Li₃Be¹²⁺ as an irregular cluster: a lower bound from the local energy, built term by term

An electron moves around these fixed nuclei, with positions (x, y, z) in bohr:
  1: charge 4 at (0, 0.2, −0.3)
  2: charge 3 at (−0.1, −0.7, 0)
  3: charge 3 at (1.1, 0, 0.3)
  4: charge 3 at (−0.9, 0.1, 0.4)
E is the ground-state energy. In atomic units, without the constant repulsion between the nuclei, H = −∇²/2 + V, where V is the sum over the nuclei of −(charge)/(distance from the nucleus). Write Δ for ∇².
A variational calculation with many Gaussians gives E ≈ −16.44 (computed). The task is to prove a lower bound without a basis set.

Terms that are alike share a coefficient, and are written as sums:
  Σ is over all the nuclei
  Σ_A is over nucleus 1
  Σ_B is over nucleus 2
  Σ_C is over nucleus 3
  Σ_D is over nucleus 4
  Σ_K is over the pair (1, 2), 0.95 apart
  Σ_L is over the pair (1, 4), 1.1 apart
  Σ_N is over the pair (1, 3), 1.3 apart
  Σ_O is over the pair (2, 3), 1.4 apart
  Σ_T is over the triple (1, 2, 4)
  Σ_U is over the triple (1, 2, 3)
Inside a sum, a, b and d are the electron's distances from the first, second and third nucleus. So |∇a| = 1 and Δa = 2/a, and c = ∇a·∇b is the cosine of the angle between the directions to the two nuclei. Also r² = x² + y² + z².

The local energy of φ = exp(−S) is
  W = Hφ/φ = V + ΔS/2 − |∇S|²/2.
For any state ψ, integration by parts gives ⟨ψ|H − W|ψ⟩ = ∫|∇ψ − ψ∇φ/φ|²/2 ≥ 0, so E ≥ inf W (Barta's inequality). Here S must be finite inside the region. It may have cusps, but no kink across a surface, which would add a delta function to W. W is concave in the coefficients of S, so optimizing them is a convex problem with one constraint for each configuration, and only a few constraints are active. Adding a multiple of f to S changes W at the rate Δf/2 − ∇S·∇f. It can raise the best bound by at most its coefficient times the sum of these rates, weighted by the active constraints' Lagrange multipliers. Limits are for ε → 0⁺. Where W diverges, the constraint is that its leading coefficient is not negative, and the rates are those of that coefficient. The rates use the printed coefficients. Multipliers and optimized values are only computed. The multipliers add up to 1, apart from those where W diverges, and negligible ones are left out. “Proved” means that W ≥ the bound was verified for all configurations by interval arithmetic on boxes, with 1/r as a coordinate far away, and with each pole bounded through its coefficient. Proved bounds are rounded down, and the gaps and their percentages come from the bounds and E as printed.

Start with S = α Σ_A(a) + β Σ_B(a) + γ Σ_C(a) + δ Σ_D(a), a product of orbitals on all the nuclei. W's poles at the nuclei must not be negative, so α ≥ 4, β ≥ 3, γ ≥ 3 and δ ≥ 3. But far away all the ∇a are parallel, so |∇S|² tends to at least 169, and the best bound is only −169/2. S needs each cusp only near its own nucleus.

Each new term comes from a scan of simple ones, with additive constants sized from the variational calculation. Every candidate in turn is added, with all the coefficients roughly optimized, and one is picked by how close its bound comes to the computed E, with a penalty for a long formula. The other candidates shown are sampled afterwards, favouring those that gain, but leaving out any that beat it or nearly tie. Pairs of the candidates shown are tried too, though some may be skipped. A pair is kept only if it looks clearly better than those tried that include the term picked and have no tiny coefficient. The search also tries dropping a term that it added earlier. These tries are reported only when they are adopted.

Round 1. About 440 candidates are tried for a term ηf, including these:
  f = ln(Σ_A(exp(−8a)) + 1.5 Σ_B(exp(−8a)) + Σ_C(exp(−8a)) + Σ_D(exp(−8a))).
  f = ln(5 Σ_A(exp(−2a)) + Σ_B(exp(−2a)) + Σ_C(exp(−2a)) + Σ_D(exp(−2a))).
  f = Σ_K(ln(a + b)), Δf = Σ_K(2/(a(a + b)) + 2/(b(a + b)) − 2(1 + c)/(a + b)²).
  f = ln(Σ_A(exp(−8a)) + 2 Σ_B(exp(−8a)) + Σ_C(exp(−8a)) + Σ_D(exp(−8a))).
With all the coefficients optimized again:
  f | best η | bound
  ln(Σ_A(exp(−8a)) + 1.5 Σ_B(exp(−8a)) + Σ_C(exp(−8a)) + Σ_D(exp(−8a))) | −0.32 | −21.1
  ln(5 Σ_A(exp(−2a)) + Σ_B(exp(−2a)) + Σ_C(exp(−2a)) + Σ_D(exp(−2a))) | −3.1 | −17.0
  Σ_K(ln(a + b)) | 2.0 | −56.4
  ln(Σ_A(exp(−8a)) + 2 Σ_B(exp(−8a)) + Σ_C(exp(−8a)) + Σ_D(exp(−8a))) | −0.32 | −21.1
Keep ln(5 Σ_A(exp(−2a)) + Σ_B(exp(−2a)) + Σ_C(exp(−2a)) + Σ_D(exp(−2a))), so that S = α Σ_A(a) + β Σ_B(a) + γ Σ_C(a) + δ Σ_D(a) + η ln(5 Σ_A(exp(−2a)) + Σ_B(exp(−2a)) + Σ_C(exp(−2a)) + Σ_D(exp(−2a))).
With η = −3.1, δ = 0.04, γ = 0.03, β = 0.14 and α = −1.7, E ≥ −17.03 is proved, which leaves a gap of 0.59 to the computed E.
At the optimum, the active constraints are:
  (1) (−0.11, −0.66, −0.21), 0.21 from nucleus 2: multiplier 0.37
  (2) (0.004, 0.394, −0.29), 0.19 from nucleus 1: multiplier 0.32
  (3) (0.01, 0.14, 0.1), 0.40 from nucleus 1: multiplier 0.31

Round 2. About 430 candidates are tried for a term ζf, including these:
  f = ln(Σ(exp(−5a))), for which, with m for the sum, ∇m = Σ((−5 exp(−5a))∇a), Δm = Σ((25 − 10/a) exp(−5a)) and Δf = Δm/m − |∇m|²/m².
  f = ln(Σ_A(exp(−5a)) + 0.03 Σ_B(exp(−5a)) + Σ_C(exp(−5a)) + Σ_D(exp(−5a))).
  f = Σ_B(a²/(1 + a)), Δf = Σ_B(6/(1 + a) − 6a/(1 + a)² + 2a²/(1 + a)³).
  f = Σ_B(a²/(0.3 + a)), Δf = Σ_B(6/(0.3 + a) − 6a/(0.3 + a)² + 2a²/(0.3 + a)³).
  f = ln(Σ_A(exp(−4a)) + 0.03 Σ_B(exp(−4a)) + Σ_C(exp(−4a)) + Σ_D(exp(−4a))).
With all the coefficients optimized again:
  f | rates at (1), (2), (3) | weighted sum | best ζ | bound
  ln(Σ(exp(−5a))) | −10, −3.1, 6.6 | −2.6 | −0.021 | −16.99
  ln(Σ_A(exp(−5a)) + 0.03 Σ_B(exp(−5a)) + Σ_C(exp(−5a)) + Σ_D(exp(−5a))) | 3.5, −3.3, 5.6 | 2.0 | 0.12 | −16.89
  Σ_B(a²/(1 + a)) | 1.32, −2.56, 0.626 | −0.14 | −0.13 | −17.00
  Σ_B(a²/(0.3 + a)) | 2.22, −3.24, 0.675 | −0.0062 | no gain (meaning under about 1% of what is left to gain)
  ln(Σ_A(exp(−4a)) + 0.03 Σ_B(exp(−4a)) + Σ_C(exp(−4a)) + Σ_D(exp(−4a))) | 2.8, −2.4, 4.4 | 1.6 | 0.15 | −16.83
Keep ln(Σ_A(exp(−4a)) + 0.03 Σ_B(exp(−4a)) + Σ_C(exp(−4a)) + Σ_D(exp(−4a))), so that S = α Σ_A(a) + β Σ_B(a) + γ Σ_C(a) + δ Σ_D(a) + η ln(5 Σ_A(exp(−2a)) + Σ_B(exp(−2a)) + Σ_C(exp(−2a)) + Σ_D(exp(−2a))) + ζ ln(Σ_A(exp(−4a)) + 0.03 Σ_B(exp(−4a)) + Σ_C(exp(−4a)) + Σ_D(exp(−4a))).
With ζ = 0.15, η = −3.2, δ = 0.06, γ = 0.05, β = 0.08 and α = −1.3, E ≥ −16.84 is proved, which leaves a gap of 0.40.
At the optimum, the active constraints are:
  (1) (0.03, 0.06, 0.07), 0.40 from nucleus 1: multiplier 0.44
  (2) (0, 0.26, −0.47), 0.18 from nucleus 1: multiplier 0.4
  (3) (−0.43, −0.12, 0.27), 0.53 from nucleus 4: multiplier 0.1
  (4) (−0.1, −0.72, −0.18), 0.18 from nucleus 2: multiplier 0.06

Round 3. About 430 candidates are tried for a term κf, including these:
  f = Σ_C(1/(0.3 + a²)), Δf = Σ_C(8a²/(0.3 + a²)³ − 6/(0.3 + a²)²).
  f = Σ_U(abd/(a + b + d)³).
  f = ln(Σ(exp(−2a))), for which, with m for the sum, ∇m = Σ((−2 exp(−2a))∇a), Δm = Σ((4 − 4/a) exp(−2a)) and Δf = Δm/m − |∇m|²/m².
  f = Σ_A(a²/(1 + a)), Δf = Σ_A(6/(1 + a) − 6a/(1 + a)² + 2a²/(1 + a)³).
  f = x/(0.3 + r²)², Δf = 24r²x/(0.3 + r²)⁴ − 20x/(0.3 + r²)³.
  f = Σ_B(√(0.03 + a²)), Δf = Σ_B(3/√(0.03 + a²) − a²/((0.03 + a²)√(0.03 + a²))).
With all the coefficients optimized again:
  f | rates at (1), (2), (3), (4) | weighted sum | best κ | bound
  Σ_C(1/(0.3 + a²)) | −0.97, 1.6, 0.62, 1.0 | 0.34 | 0.084 | −16.81
  Σ_U(abd/(a + b + d)³) | −0.13, −0.0099, −0.028, 0.087 | −0.059 | −2.2 | −16.73
  ln(Σ(exp(−2a))) | 0.58, 0.012, −0.40, −2.4 | 0.076 | no gain
  Σ_A(a²/(1 + a)) | 0.038, 0.91, −0.59, −0.33 | 0.30 | 0.32 | −16.76
  x/(0.3 + r²)² | −13, −0.10, 3.1, −0.69 | −5.5 | no gain
  Σ_B(√(0.03 + a²)) | 1.59, −2.34, 0.626, 2.86 | −0.0022 | no gain
Keep Σ_U(abd/(a + b + d)³), so that S = α Σ_A(a) + β Σ_B(a) + γ Σ_C(a) + δ Σ_D(a) + η ln(5 Σ_A(exp(−2a)) + Σ_B(exp(−2a)) + Σ_C(exp(−2a)) + Σ_D(exp(−2a))) + ζ ln(Σ_A(exp(−4a)) + 0.03 Σ_B(exp(−4a)) + Σ_C(exp(−4a)) + Σ_D(exp(−4a))) + κ Σ_U(abd/(a + b + d)³).
With κ = −2.2, ζ = 0.15, η = −3.47, δ = 0.05, γ = 0.028, β = 0.08 and α = −1.679, E ≥ −16.74 is proved, which leaves a gap of 0.30.
At the optimum, the active constraints are:
  (1) (0.03, 0.19, 0.11), 0.41 from nucleus 1: multiplier 0.33
  (2) (−0.08, 0, −0.56), 0.34 from nucleus 1: multiplier 0.23
  (3) (−0.34, −0.14, 0.34), 0.61 from nucleus 4: multiplier 0.17
  (4) (0.06, 0.29, −0.4), 0.15 from nucleus 1: multiplier 0.17
  (5) (−0.06, −0.65, −0.19), 0.20 from nucleus 2: multiplier 0.1
  (6) (ε, 0.2, −0.3), on nucleus 1: εW → α − 1.88η − 3.93ζ + 0.11κ − 4 (to three digits), multiplier 0.43

Round 4. About 430 candidates are tried for a term νf, including these:
  f = Σ_U(1/(a + b + d)).
  f = Σ_T(abd/(a + b + d)³).
  f = Σ_L((a − b)⁴), Δf = Σ_L(8(a − b)³/a − 8(a − b)³/b + 24(1 − c)(a − b)²).
  f = Σ_K(b/(1 + a)), Δf = Σ_K(2/(b(1 + a)) − 2b/(a(1 + a)²) − 2c/(1 + a)² + 2b/(1 + a)³).
  f = Σ_U(ln(a + b + d)).
  f = Σ_D(√(0.1 + a²)), Δf = Σ_D(3/√(0.1 + a²) − a²/((0.1 + a²)√(0.1 + a²))).
One more from the sample is left out, because its weighted sum of rates is unreliable.
With all the coefficients optimized again:
  f | rates at (1), (2), (3), (4), (5), (6) | weighted sum | best ν | bound
  Σ_U(1/(a + b + d)) | 0.042, 0.65, 0.33, 0.49, −0.24, −0.20 | 0.19 | 0.31 | −16.689
  Σ_T(abd/(a + b + d)³) | −0.123, −0.105, −0.0678, 0.0707, 0.0970, 0.118 | −0.0038 | no gain
  Σ_L((a − b)⁴) | 6.7, 4.3, 0.45, −26, 0.62, −6.0 | −3.7 | no gain
  Σ_K(b/(1 + a)) | 0.83, 1.2, 0.56, −4.5, 1.7, −0.95 | −0.36 | −0.080 | −16.718
  Σ_U(ln(a + b + d)) | 0.13, −1.4, −0.69, −0.79, 0.86, 0.45 | −0.25 | −0.26 | −16.685
  Σ_D(√(0.1 + a²)) | 1.60, −1.41, 2.33, −2.74, −1.28, 0 | 0.006 | no gain
Keep Σ_U(ln(a + b + d)), so that S = α Σ_A(a) + β Σ_B(a) + γ Σ_C(a) + δ Σ_D(a) + η ln(5 Σ_A(exp(−2a)) + Σ_B(exp(−2a)) + Σ_C(exp(−2a)) + Σ_D(exp(−2a))) + ζ ln(Σ_A(exp(−4a)) + 0.03 Σ_B(exp(−4a)) + Σ_C(exp(−4a)) + Σ_D(exp(−4a))) + κ Σ_U(abd/(a + b + d)³) + ν Σ_U(ln(a + b + d)).
With ν = −0.26, κ = −2, ζ = 0.156, η = −3.44, δ = 0.065, γ = 0.12, β = 0.19 and α = −1.5, E ≥ −16.7 is proved, which leaves a gap of 0.26.
At the optimum, the active constraints are:
  (1) (0.05, 0.03, 0.08), 0.42 from nucleus 1: multiplier 0.35
  (2) (−0.06, 0.38, −0.5), 0.28 from nucleus 1: multiplier 0.19
  (3) (−0.16, 0.18, −0.6), 0.34 from nucleus 1: multiplier 0.18
  (4) (−0.35, −0.11, 0.37), 0.59 from nucleus 4: multiplier 0.14
  (5) (−0.01, −0.6, −0.08), 0.16 from nucleus 2: multiplier 0.07
  (6) (0.06, 0.21, −0.32), 0.064 from nucleus 1: multiplier 0.07

Round 5. About 430 candidates are tried for a term τf, including these:
  f = Σ_L(a/(1 + b)), Δf = Σ_L(2/(a(1 + b)) − 2a/(b(1 + b)²) − 2c/(1 + b)² + 2a/(1 + b)³).
  f = ln(Σ_A(exp(−3a)) + 0.03 Σ_B(exp(−3a)) + Σ_C(exp(−3a)) + Σ_D(exp(−3a))).
  f = Σ_B(ln(0.03 + a²)), Δf = Σ_B(6/(0.03 + a²) − 4a²/(0.03 + a²)²).
  f = Σ_T(ln(a² + b² + d²)).
  f = Σ_O(ln(0.3 + (a − b)²)), Δf = Σ_O(4(a − b)/(a(0.3 + (a − b)²)) − 4(a − b)/(b(0.3 + (a − b)²)) + 4(1 − c)/(0.3 + (a − b)²) + 8(a − b)²(c − 1)/(0.3 + (a − b)²)²).
With all the coefficients optimized again:
  f | rates at (1), (2), (3), (4), (5), (6) | weighted sum | best τ | bound
  Σ_L(a/(1 + b)) | −0.41, −0.41, −0.63, −1.3, 0.69, 5.0 | −0.12 | −0.38 | −16.658
  ln(Σ_A(exp(−3a)) + 0.03 Σ_B(exp(−3a)) + Σ_C(exp(−3a)) + Σ_D(exp(−3a))) | 2.68, 3.42, 4.91, −0.127, −1.69, −31.7 | 0.12 | no gain
  Σ_B(ln(0.03 + a²)) | 2.7, −6.1, −3.6, −1.1, 31, −2.9 | 0.95 | 0.0066 | −16.681
  Σ_T(ln(a² + b² + d²)) | 3.3, −4.3, −2.9, 1.6, 0.96, −3.4 | −0.13 | no gain
  Σ_O(ln(0.3 + (a − b)²)) | 3.6, 2.8, −2.8, −1.2, −6.3, 8.6 | 1.3 | 0.016 | −16.675
Keep Σ_L(a/(1 + b)), so that S = α Σ_A(a) + β Σ_B(a) + γ Σ_C(a) + δ Σ_D(a) + η ln(5 Σ_A(exp(−2a)) + Σ_B(exp(−2a)) + Σ_C(exp(−2a)) + Σ_D(exp(−2a))) + ζ ln(Σ_A(exp(−4a)) + 0.03 Σ_B(exp(−4a)) + Σ_C(exp(−4a)) + Σ_D(exp(−4a))) + κ Σ_U(abd/(a + b + d)³) + ν Σ_U(ln(a + b + d)) + τ Σ_L(a/(1 + b)).
With τ = −0.4, ν = −0.2, κ = −1.6, ζ = 0.19, η = −3.42, δ = 0.04, γ = 0.11, β = 0.164 and α = −1.217, E ≥ −16.67 is proved, which leaves a gap of 0.23.
At the optimum, the active constraints with the largest multipliers, apart from those where W diverges, are:
  (1) (0.06, 0.11, 0.01), 0.33 from nucleus 1: multiplier 0.39
  (2) (−0.13, 0.12, −0.61), 0.35 from nucleus 1: multiplier 0.21
  (3) (−0.03, 0.43, −0.38), 0.25 from nucleus 1: multiplier 0.14
  (4) (−0.03, −0.74, −0.21), 0.22 from nucleus 2: multiplier 0.13

Round 6. About 420 candidates are tried for a term ξf, including these:
  f = Σ_A(ln(0.1 + a)), Δf = Σ_A(2/(a(0.1 + a)) − 1/(0.1 + a)²).
  f = √(0.03 + r²), Δf = 3/√(0.03 + r²) − r²/((0.03 + r²)√(0.03 + r²)).
  f = y²/(0.3 + r²), Δf = 2/(0.3 + r²) − 14y²/(0.3 + r²)² + 8r²y²/(0.3 + r²)³.
  f = √(0.3 + r²), Δf = 3/√(0.3 + r²) − r²/((0.3 + r²)√(0.3 + r²)).
  f = Σ_N(b/(0.1 + a)), Δf = Σ_N(2/(b(0.1 + a)) − 2b/(a(0.1 + a)²) − 2c/(0.1 + a)² + 2b/(0.1 + a)³).
  f = Σ_O(b/(0.1 + a)), Δf = Σ_O(2/(b(0.1 + a)) − 2b/(a(0.1 + a)²) − 2c/(0.1 + a)² + 2b/(0.1 + a)³).
With all the coefficients optimized again:
  f | best ξ | bound
  Σ_A(ln(0.1 + a)) | 0.0027 | −16.653
  √(0.03 + r²) | 0.033 | −16.639
  y²/(0.3 + r²) | no gain
  √(0.3 + r²) | 0.23 | −16.623
  Σ_N(b/(0.1 + a)) | −0.00023 | −16.653
  Σ_O(b/(0.1 + a)) | 0.0011 | −16.655
Keep √(0.3 + r²), so that S = α Σ_A(a) + β Σ_B(a) + γ Σ_C(a) + δ Σ_D(a) + η ln(5 Σ_A(exp(−2a)) + Σ_B(exp(−2a)) + Σ_C(exp(−2a)) + Σ_D(exp(−2a))) + ζ ln(Σ_A(exp(−4a)) + 0.03 Σ_B(exp(−4a)) + Σ_C(exp(−4a)) + Σ_D(exp(−4a))) + κ Σ_U(abd/(a + b + d)³) + ν Σ_U(ln(a + b + d)) + τ Σ_L(a/(1 + b)) + ξ√(0.3 + r²).
With ξ = 0.2, τ = −0.5, ν = −0.26, κ = −1, ζ = 0.183, η = −3.48, δ = −0.043, γ = 0.062, β = 0.135 and α = −1.35, E ≥ −16.628 is proved, which leaves a gap of 0.19.

In all, S = −1.35 Σ_A(a) + 0.135 Σ_B(a) + 0.062 Σ_C(a) − 0.043 Σ_D(a) − 3.48 ln(5 Σ_A(exp(−2a)) + Σ_B(exp(−2a)) + Σ_C(exp(−2a)) + Σ_D(exp(−2a))) + 0.183 ln(Σ_A(exp(−4a)) + 0.03 Σ_B(exp(−4a)) + Σ_C(exp(−4a)) + Σ_D(exp(−4a))) − Σ_U(abd/(a + b + d)³) − 0.26 Σ_U(ln(a + b + d)) − 0.5 Σ_L(a/(1 + b)) + 0.2√(0.3 + r²)
gives E ≥ −16.628. The gap is 1.1% of the binding energy, −E.